Consistent marginals for the spin-(½, 1, ½) Heisenberg comb with two-spin teeth

Each cell n ∈ ℤ has spins aₙ, bₙ and cₙ of lengths ½, 1 and ½ (ħ = 1), and

H = Σₙ [aₙ·aₙ₊₁ + 1.5 aₙ·bₙ + 0.75 bₙ·cₙ].

Bound the ground-state energy per cell, e, by requiring a cluster's density matrix to look translation invariant.

Gaps and percentages come from the printed, rounded numbers, unless stated otherwise.

On the consecutive sites c₁, a₂, b₂, c₂, a₃ (written c₁…a₃), sharing each term equally among its copies gives

K = a₂·a₃ + (3/2) a₂·b₂ + (3/4) b₂·c₂,

whose translates add up to H. The sectors of K begin at −2.3884 for total spin 0 (3 multiplets), −2.3884 for 1 (6), −1.451 for 2 (4) and 1.375 for 3 (1). The lowest is a root of 16λ³ + 58λ² + 46λ − 3. So e ≥ −2.3884 (bounds are verified and rounded outwards). Averaged over translations, the true state has the same reduced density matrix (marginal) on c₁a₂ and c₂a₃, and minimizing ⟨K⟩ under that condition raises the bound to −2.3757. To see what matters, each row below requires one more operator to have the same mean on all its copies in the cluster. Each was picked for its gain and simplicity, from up to 13 tried at that step.

operator | copies' means in the previous optimal density matrix | e ≥ | part of the full gain so far
cₙ·aₙ₊₁ | 0.07, −0.18 | −2.3757 | 100%

The multipliers of these conditions add terms that cancel between translates. Rounded, they give the certificate

K′ = a₂·a₃ + 1.5 a₂·b₂ + 0.75 b₂·c₂ + 0.25 c₁·a₂ − 0.25 c₂·a₃.

The sectors of K′ begin at −2.310 for total spin 0, −2.375902 for 1, −1.528 for 2 and 1.375 for 3. So e ≥ −2.37591. The last row's −2.3757 uses the multipliers before rounding, in a separate certificate.

On a₁…a₃, equal shares give −2.3480, and equal marginals on a₁…a₂ and a₂…a₃ give −2.3185.

operator | copies' means in the previous optimal density matrix | e ≥ | part of the full gain so far | lost if only this row is dropped (from unrounded values)
aₙ·bₙ | −0.98, −0.89 | −2.3269 | 72% | 71%
cₙ·aₙ₊₁ | −0.05, −0.17 | −2.3196 | 96% | 11%
bₙ·cₙ | −0.996, −0.988 | −2.3186 | 99.7% | 3%

Rounded, the multipliers of these conditions give

K″ = 0.5 a₁·a₂ + 0.5 a₂·a₃ + 0.2 a₁·b₁ + 1.3 a₂·b₂ + 0.2 b₁·c₁ + 0.55 b₂·c₂ + 0.1 c₁·a₂ − 0.1 c₂·a₃.

The lowest sectors of K″ begin at −2.31862 for total spin ½, −2.133 for 3/2 and −1.753 for 5/2. So e ≥ −2.3187. The last row's −2.3186 uses the multipliers before rounding, and the full −2.3185 uses all the conditions, in separate certificates.

Matrix-product states of bond dimension χ give e ≤ −2.252 (χ = 2), −2.280 (χ = 4) and −2.3068 (χ = 8 to 32). The best product state found has −1.3750, so the correlation energy is about 0.9318. The table's three lower bounds impose no condition, equal means for the terms of H, and equal marginals. The gap from the third to −2.3068 is given relative to the correlation energy.

best cluster tried of each length | states | no condition | terms of H | marginals | gap | time
a₁…a₂ | 24 | −2.3884 | −2.3884 | −2.3884 | 8.8% | 0.3 s
c₁…a₃ | 48 | −2.3884 | −2.3884 | −2.3757 | 7.4% | 0.06 s
a₁…c₂ | 144 | −2.3757 | −2.3757 | −2.3757 | 7.4% | 0.08 s
a₁…a₃ | 288 | −2.3480 | −2.322 | −2.3185 | 1.3% | 0.1 s
a₁…b₃ | 864 | −2.340 | −2.320 | −2.3152 | 0.90% | 0.3 s
b₁…a₄ | 1728 | −2.353 | −2.322 | −2.3107 | 0.42% | 0.7 s
a₁…a₄ | 3456 | −2.335 | −2.3122 | −2.3087 | 0.20% | 3 s

Hence −2.3087 ≤ e ≤ −2.3068. The lower bound comes from the marginals on a₁…a₄, by a separate certificate that is not printed. On a₁…a₄, operators outside H close 65% of the gap left at −2.3122.

uncertified mean | optimum on 5 spins | on 10 | trial state
aₙ·aₙ₊₁ | −0.268 | −0.125 | −0.118
aₙ·bₙ | −0.908 | −0.958 | −0.961
bₙ·cₙ | −0.995 | −0.996 | −0.997
cₙ·aₙ₊₁ | −0.113 | −0.064 | −0.059

The optimum has entropy 1.58 bits on c₁…a₃ but 1.95 on c₁a₂, a drop that no translation-invariant state can have. On a₁…a₄ the drop is 0.17 bits.

With coefficient g on O = bₙ·cₙ, equal marginals within b₁…a₄ and freshly optimized trial states with χ ≤ 16 give:

g | e ≥ | e ≤ | product state | gap | ⟨O⟩ at the optimum | in the trial state
0.375 | −1.9385 | −1.9338 | −1.1875 | 0.63% | −0.986 | −0.991
0.75 | −2.3107 | −2.3068 | −1.3750 | 0.42% | −0.996 | −0.997
1.125 | −2.6846 | −2.6810 | −1.5625 | 0.32% | −0.998 | −0.998
1.5 | −3.0589 | −3.0554 | −1.7500 | 0.27% | −0.999 | −0.999
2.25 | −3.8081 | −3.8047 | −2.1250 | 0.20% | −0.999 | −0.999